Moment hierarchy for a compass–Γ-type model on a four-coordinated hexagonal net, K = (−1, −1), Γ = −0.3

Spins 1/2 with Pauli matrices σ = (X, Y, Z) sit on an infinite four-coordinated hexagonal net. Its 3D cell has six sites (A1 to A6), and A6(0,0,−1) is A6 shifted by (0,0,−1) cells. Each cell's twelve bonds form two symmetry classes:
class 1, K₁ = −1: x-bonds A1–A2, A1–A6, A2–A6(0,0,−1), A3–A4(−1,0,0), A3–A5(−1,0,1), A4–A5 (making chains)
class 2, K₂ = −1: y-bonds A1–A3, A2–A4, A5–A6(0,−1,−1); z-bonds A1–A3(0,0,−1), A2–A4(0,0,−1), A5–A6(0,−1,0) (making chains)
H = Σ K σᵞᵢσᵞⱼ + Γ Σ (σᵅᵢσᵝⱼ + σᵝᵢσᵅⱼ) counts each bond once, with Γ = −0.3. Here γ is the bond's own axis, and α and β are the other two. Bound the ground-state energy per site, e.

Bounds and proved ranges are rounded outwards (lower ends down, upper ends up). Gaps and percentages come from the printed numbers.

Let k₁, k₂ be the means of ⟨σᵞσᵞ⟩ over each class and g₁, g₂ those of ⟨σᵅσᵝ + σᵝσᵅ⟩ over each class. Then e = −k₁ − k₂ − 0.3 g₁ − 0.3 g₂. A symmetry that permutes the bonds' axes permutes X, Y and Z with them, by a rotation that includes time reversal if the permutation is odd. One bond is diagonal in Bell states, with levels 1, 1, −0.4, −1.6. Term by term, e ≥ −2 × 1.6 = −3.2000.

Any state bounds e from above. These repeat a unit along the given cell vectors, perhaps with commuting or disjoint gates on top, so that interval arithmetic can evaluate them on the infinite lattice.
optimized unit | repeated by | e ≤
six unentangled spins | (1,0,0) (0,1,0) (0,0,1) | −1.1345
six spins with 12 commuting gates exp(−iθSᶻSᶻ), one a bond, in local axes | (1,0,0) (0,1,0) (0,0,1) | −1.3662
one 16-site and one 8-site cluster | (1,0,0) (0,1,0) (0,0,4) | −1.3181
one 16-site and one 8-site cluster joined by four 4-site and two 2-site gates | (1,0,0) (0,1,0) (0,0,4) | −1.3919

The matrix ⟨P†Q⟩ over any list of operators is positive semidefinite in every state. A ground state averaged over symmetries keeps its energy, so entries can be equated under translations and 12 point operations, and many vanish or coincide by spin symmetries and time reversal. Optimizing over the remaining entries, or moments, is a semidefinite program, whose dual certificate is verified in interval arithmetic. The list is centred on A1, with 1 included, and reach is the sum of an operator's sites' distances from the centre, in bonds. For example, with A1, A2, A3, A3(0,0,−1) as sites 0 to 3, the matrix's real part includes
P \ Q | X₀ | X₁ | Y₃ | iZ₀Y₂ | iZ₀Z₁
X₀ | 1 | k₁ | (1/2)g₂ | k₂ | ⟨Y₀Z₁⟩
X₁ | k₁ | 1 | ⟨X₁Y₃⟩ | 0 | ⟨Z₀Y₁⟩
Y₃ | (1/2)g₂ | ⟨X₁Y₃⟩ | 1 | 0 | 0
iZ₀Y₂ | k₂ | 0 | 0 | 1 | ⟨Z₁Y₂⟩
iZ₀Z₁ | ⟨Y₀Z₁⟩ | ⟨Z₀Y₁⟩ | 0 | ⟨Z₁Y₂⟩ | 1

rung | operators added (how many) | moments | e ≥ | relative gap to −1.3919 | uncertified k₁, k₂, g₁, g₂ | seconds
1 | X, Y, Z to reach 1 (15); H's own bond strings to reach 1 (12) | 42 | −1.7206 | 24% | 0.57, 0.53, 1.03, 1.05 | <0.1
2 | X, Y, Z to reach 3 (117); H's own bond strings to reach 4 (63) | 966 | −1.6893 | 21% | 0.60, 0.51, 0.92, 1.01 | 0.8
3 | other Pauli strings on bonds to reach 1 (24) | 1380 | −1.5064 | 8.2% | 0.54, 0.45, 0.83, 0.87 | 1
4 | X, Y, Z to reach 4 (237); other Pauli strings on bonds to reach 4 (126) | 4382 | −1.4829 | 6.5% | 0.55, 0.44, 0.80, 0.85 | 29

Starting from rung 3's −1.5064, each group of operators is either dropped or extended by one shell, and the extensions' gains were used to choose rung 4:
operators | e ≥ if dropped | next reach (how many) | moments | e ≥ if extended
X, Y, Z | −1.6893 | 4 (237) | 2084 | −1.4892
H's own bond strings | −1.5080 | 5 (141) | 2763 | −1.5063
other Pauli strings on bonds | −1.6893 | 3 (96) | 3180 | −1.4903
Of the extensions that were run, that of X, Y, Z gains most, 0.0172 or 15% of that rung's gap.

Rung 4 raises the −3.2000 found by hand to −1.4829, with a separate certificate that isn't printed. So −1.4829 ≤ e ≤ −1.3919, which is 0.2574 to 0.3484 below the unentangled state's −1.1345. Diagonalizing 12 sites with periods (1,0,0) (0,1,0) (0,0,2) gives an uncertified −1.4115. Minimizing and maximizing a mean under rung 3 and e ≤ −1.3919 bounds it too.
symmetry-averaged mean | rung 4, uncertified | best trial state | proved range
k₁ | 0.546 | 0.543 | 0.268 to 0.830
k₂ | 0.439 | 0.387 | 0.191 to 0.613
g₁ | 0.803 | 0.663 | not run
g₂ | 0.854 | 0.875 | 0.214 to 1.186

At other values of Γ, rung 3 and a state with commuting gates, its repeating unit and angles chosen afresh for each row, give these bounds, beside the rung's uncertified means:
Γ | e ≥ | e ≤ | relative gap | k₁ | k₂ | g₁ | g₂
−0.9 | −2.5943 | −2.3313 | 11% | 0.46 | 0.46 | 0.93 | 0.93
−0.7 | −2.2240 | −2.0007 | 11% | 0.47 | 0.46 | 0.92 | 0.92
−0.5 | −1.8591 | −1.6752 | 11% | 0.50 | 0.46 | 0.89 | 0.91
−0.1 | −1.2106 | −1.1464 | 5.6% | 0.74 | 0.37 | 0.50 | 0.47
0.1 | −1.2052 | −1.1384 | 5.9% | 0.76 | 0.37 | −0.45 | −0.37
0.5 | −1.8078 | −1.4846 | 22% | 0.48 | 0.48 | −0.85 | −0.84